Second-order bounds on the dipole moment μ_z of sorbic acid

Sorbic acid, C₆H₈O₂, has the SMILES C/C=C/C=C/C(=O)O, whose order numbers its heavy atoms. Its heavy atoms are held planar, with these (x, y, z) in Å and their images under x → −x: C1 (0, 0.01, 3.30), C2 (0, 0.51, 1.89), C3 (0, −0.27, 0.79), C4 (0, 0.26, −0.56), C5 (0, −0.50, −1.68), C6 (0, 0.13, −3.01), O7 (0, 1.32, −3.25), O8 (0, −0.80, −4.00), H on C1 (0, −1.09, 3.34), H on C1 (0.88, 0.37, 3.85), H on O8 (0, −0.30, −4.84). The other hydrogens lie on the outer bisectors, with C–H = 1.09 Å. π means odd in x. Ĥ is the Coulomb Hamiltonian of 8 of its 10 valence π electrons (52 electrons in all are frozen) in 8 orbitals: π₂² π₃² π₄² π₅² of Hartree–Fock (RHF) in 6-31G, and the 4 virtual π combinations closest to the STO-3G space. Its rounded integrals define a finite-basis problem, not the continuum one. Energies are in Eh, with totals counted from E(RHF) = −381.416 Eh. The Fock levels are π₂ −0.583 (49% on C1), π₃ −0.482 (45% on O8), π₄ −0.446, π₅ −0.327 (32% on C5), π₆ 0.136 (27% on C4), π₇ 0.276 (31% on C6), π₈ 0.383 (29% on C4) and π₉ 0.659 (49% on H). Percentages are uncertified weights of orbitals on atoms (all H together) and, below, of vectors in excitations i → a of the RHF determinant (only the largest are listed).

ψ is the lowest of 1764 ¹A′ states (in Cs), and A is the dipole moment μ_z, Σqz over all charges q, about the centre of nuclear charge (in D). Operators are projected on these states. Enclose ⟨A⟩ in ψ with a width quadratic in the error of the trial states φ: configuration interaction truncated by excitation rank. A sharp floor under the second level may be used. Bounds are rounded outwards. Widths are taken from the printed bounds; other table entries, intermediate steps and diagnostics use unrounded values.

As exceptions, shares of the width and ratios quoted in the text come from the printed numbers. The bound s on the sine of φ's angle to ψ is rounded up.

The one-electron matrix of A has the rounded eigenvalues −22.5, −19.3, −12.8, −7.6, −0.9, 4.6, 11.3, 13.4, and the frozen electrons add 31.4. Filling the unrounded ones from either end with 4 pairs gives A₋ = −94 ≤ A ≤ A₊ = 89. The second ¹A′ level (24% π₄ → π₆), rounded down, is β = 0.234. A verified Cholesky factorization of Ĥ − β plus a rank-one term proves that only ψ lies below it (this step needs the whole matrix, and is not timed below). Let E and a be the means in φ, r = (Ĥ − E)φ, σ = ‖r‖ and f = (A − a)φ. By Temple and Eckart, the sine of φ's angle to ψ is at most s = σ/√(σ² + (β − E)²).

For x ⊥ φ, subtracting [Ĥ, |x⟩⟨φ| − |φ⟩⟨x|] from A leaves ⟨A⟩ unchanged since ψ is an eigenstate (the hypervirial theorem). In φ, the mean becomes a′ = a − 2⟨r, x⟩ and the spread ρ = ‖f − Kx‖, where K is Ĥ − E projected off φ. Splitting ψ along and across φ then puts ⟨A⟩ between a′ ∓ 2sρ + s²(A∓ − a′ ∓ 2σ‖x‖), and solving Kx ≈ f removes the term linear in s.

CISDTQ5 has E = −0.0731 and σ = 0.01299, so s = 0.01299/√(0.01299² + 0.3071²) ≈ 0.0423. It has a = 1.988, ‖f‖ = 6.709 and ⟨r, f⟩ = −0.000163. On f, K has mean 0.38979 and root mean square 0.42591, so the best multiple is x = (0.38979/0.42591²) f = 2.15 f, with ρ = 6.709×√(1 − (0.38979/0.42591)²) ≈ 2.70. With x minimizing ρ among m vectors f, Kf, …:
m | ms | ρ | ‖x‖ | a′ | 2sρ | lower | upper
0 | – | 6.71 | 0 | 1.988 | 0.567 | 1.2 | 2.8
1 | 11 | 2.70 | 14.4 | 1.989 | 0.229 | 1.58 | 2.38
2 | 20 | 1.10 | 18.5 | 1.983 | 0.0932 | 1.71 | 2.24
4 | 28 | 0.377 | 19.4 | 1.987 | 0.0319 | 1.78 | 2.18
8 | 40 | 0.0360 | 19.6 | 1.987 | 0.00304 | 1.81 | 2.15
16 | 60 | 0.000369 | 19.6 | 1.987 | 3.12×10⁻⁵ | 1.81 | 2.15
32 | 91 | 1.45×10⁻⁷ | 19.6 | 1.987 | 1.22×10⁻⁸ | 1.81 | 2.15

At m = 8 the bounds are 1.987 − 0.00304 − 0.00179×(96.0 + 0.51) and 1.987 + 0.00304 + 0.00179×(87.0 + 0.51). The two terms in ρ are then 1.8% of the width, against 71% at m = 0. The last x is 86% π₅ → π₆, and its largest contributions to a′ − a are −0.00052 (π₃² π₄² π₅² → π₆² π₇² π₈²), −7.0×10⁻⁵ (π₂² π₄² π₅² → π₆ π₇ π₈² π₉²) and −6.8×10⁻⁵ (π₂² π₄² π₅² → π₆² π₇ π₈ π₉²).

Diagonalization gives 1.9864, from which these errors are counted. Each row uses the first m within 15% of its best width, and the last column divides its width by 0.948, the distance from RHF's 2.934 to the uncertified true 1.986 (A₋ or A₊ marks a bound no better than that):
φ | dimension | σ | s | error of a | of the last a′ | width at m = 0 | m used | lower | upper | relative width
RHF | 1 | 0.251 | 0.733 | 0.95 | −0.28 | 120 | 0 | −61 | 61 | 130
CISD | 153 | 0.0836 | 0.267 | 0.16 | 0.0056 | 21 | 2 | −6 | 10 | 17
CISDT | 569 | 0.0809 | 0.258 | 0.072 | 0.0096 | 20 | 2 | −6 | 9 | 16
CISDTQ | 1195 | 0.0148 | 0.0482 | 0.0034 | 0.00016 | 1.8 | 8 | 1.75 | 2.20 | 0.47
CISDTQ5 | 1611 | 0.0130 | 0.0423 | 0.0014 | 0.00016 | 1.6 | 8 | 1.81 | 2.15 | 0.36
CISDTQ56 | 1747 | 0.00124 | 0.00405 | 1.6×10⁻⁵ | 6.5×10⁻⁷ | 0.12 | 8 | 1.9846 | 1.9881 | 0.0037

For RHF the commutator gains less than 15%. From CISD to CISDTQ56, s falls 66-fold, the plain width 180-fold and the corrected one 4600-fold. The RHF value, 2.93433, is first excluded by CISDTQ, and CISDTQ56 proves that correlation in this space lowers ⟨A⟩ by 0.9462 to 0.9498 D. ⟨A⟩ is positive, as CISDTQ is the first to prove. Of the uncertified shift, −0.948, changes of occupation (chiefly π₄ −0.055, π₅ −0.095, π₆ +0.090, π₇ +0.049 and π₈ +0.040) supply 0.261. The other −1.209 is off-diagonal, A_pq times the density matrix, with its largest terms from π₅–π₆ (2×5.18×(−0.0626) ≈ −0.65), π₆–π₇ (2×7.82×(−0.0238) ≈ −0.37) and π₇–π₈ (2×7.40×(−0.0109) ≈ −0.16).

Changing C6–O7 from 1.21 Å (moving its two sides rigidly), with new orbitals, CISDTQ56 gives:
C6–O7 | RHF | range | s | m | ρ | a′ | lower | upper
1.10 Å | 2.5 | [−95, 89] | 0.0029 | 8 | 0.015 | 1.7598 | 1.7588 | 1.7606
1.30 Å | 3.28 | [−93, 89] | 0.0049 | 8 | 0.028 | 2.1481 | 2.1455 | 2.1505
1.50 Å | 4.08 | [−92, 88] | 0.0061 | 16 | 0.0024 | 2.6860 | 2.6824 | 2.6892

So ⟨A⟩ rises at each step from 1.10 Å to 1.50 Å.